Two bosons and an impurity in a one-dimensional trap

Two identical bosons A of mass 1 and an atom B of mass 1 move on a continuous line, each in a harmonic trap with ħ = ω = 1. Pairs repel by gδ(x − x′), with g(AA) = 1 and g(AB) = 3. E is the lowest level of even parity of the internal motion, without the centre of mass's ½.

Bounds are rounded outwards (lower ones down, upper ones up). Gaps come from the printed numbers.

In mass-scaled coordinates this is a plane oscillator, where a pair of reduced mass μ makes a δ line of strength γ = g√μ: 1√(1/2) = 0.70711 for AA and 3√(1/2) = 2.1213 for AB. Each ordering fills a wedge of angle φ, with cos²φ = (1/2) × (1/2)/1² = 1/4 (60.00°) for AAB and cos²φ = (1/2) × (1/2)/1² = 1/4 (60.00°) for ABA. Free levels are 1, 3, 3, 5, 5, 5, 7, 7, …, and hard cores on all three pairs give 1 + 180°/60.00° in AAB, so 1 ≤ E ≤ 4.

In the free state with (0, 0) quanta along and across AA, √π V = 0.70711 + 2 × 2.1213 ≈ 4.950, so first order estimates 1 + 4.950/√π = 3.793.

Weinstein weakens each line by letting it act on only n Hermite modes. With G their free resolvent, each negative eigenvalue of 1/γ + G(ε) is a level lifted above ε. Take ε = 2.15 and the mode exp(−x²/2), which leaves 1.65 for the motion across. On one line G = Γ(−0.575)/2Γ(−0.075) = 0.12960. Between lines √π G = Σⱼ C(2j, j) 4⁻ʲ cos²ʲφ/(2j + 1 − ε):
AA and AB: −1/1.15 + (1/8)/0.85 + (3/128)/2.85 + (5/1024)/4.85 + 0.00107/6.85 + …, so the whole series gives G = −0.40232
AB and the other AB: −1/1.15 + (1/8)/0.85 + (3/128)/2.85 + (5/1024)/4.85 + 0.00107/6.85 + …, so G = −0.40232.
On AA and the normalized sum of the AB modes (whose coupling to AA gains √2), 1/γ + G = [[1.41421 + 0.12960, −0.56897], [−0.56897, 0.47140 + 0.12960 − 0.40232]], with eigenvalues −0.0097 and 1.75. Of one free level under 2.15, none can stay, so E ≥ 2.15. At 2.2, [[1.587, −0.533], [−0.533, 0.268]] lifts zero of one, too few.

Rayleigh–Ritz with polynomials in each wedge's polar coordinates gives upper bounds. Gaps are relative to the shift from 1, about 1.42.
n | trial functions | lower | upper | gap | time
1 | 6 | 2.15 | 2.46 | 22% | 80 ms
2 | 15 | 2.391 | 2.421 | 2.1% | 80 ms
4 | 45 | 2.4147 | 2.4200 | 0.37% | 90 ms
8 | 91 | 2.4186 | 2.4200 | 0.099% | 0.13 s
16 | 191 | 2.41952 | 2.41992 | 0.028% | 0.25 s
32 | 305 | 2.41979 | 2.41992 | 0.0092% | 0.59 s
So 2.41979 ≤ E ≤ 2.41992. Eight modes give 2.079 without AA (whose trial ⟨V⟩ is 0.253) and 1.306 without AB (whose trial ⟨V⟩ is 0.451).

The same methods enclose the other low levels of this symmetry.
level | free | bounds (lower at n = 8) | all cores hard
second | 3 | [3.490531, 3.490567] | 1 + 180°/60.00° ≈ 4.000 in ABA
third | 3 | [4.2662, 4.2699] | 3 + 180°/60.00° ≈ 6.000 in AAB
fourth | 5 | [5.387267, 5.387320] | 3 + 180°/60.00° ≈ 6.000 in ABA
fifth | 5 | [5.538159, 5.538200] | 1 + 360°/60.00° ≈ 7.000 in AAB
sixth | 5 | [6.1548, 6.1616] | 5 + 180°/60.00° ≈ 8.000 in AAB

Scaling all couplings:
g(AA), g(AB) | lower at n = 16 | upper
0.1, 0.3 | 1.2564620 | 1.2564689
0.5, 1.5 | 1.94936 | 1.94958
2, 6 | 2.89814 | 2.89850
10, 30 | 3.688405 | 3.688442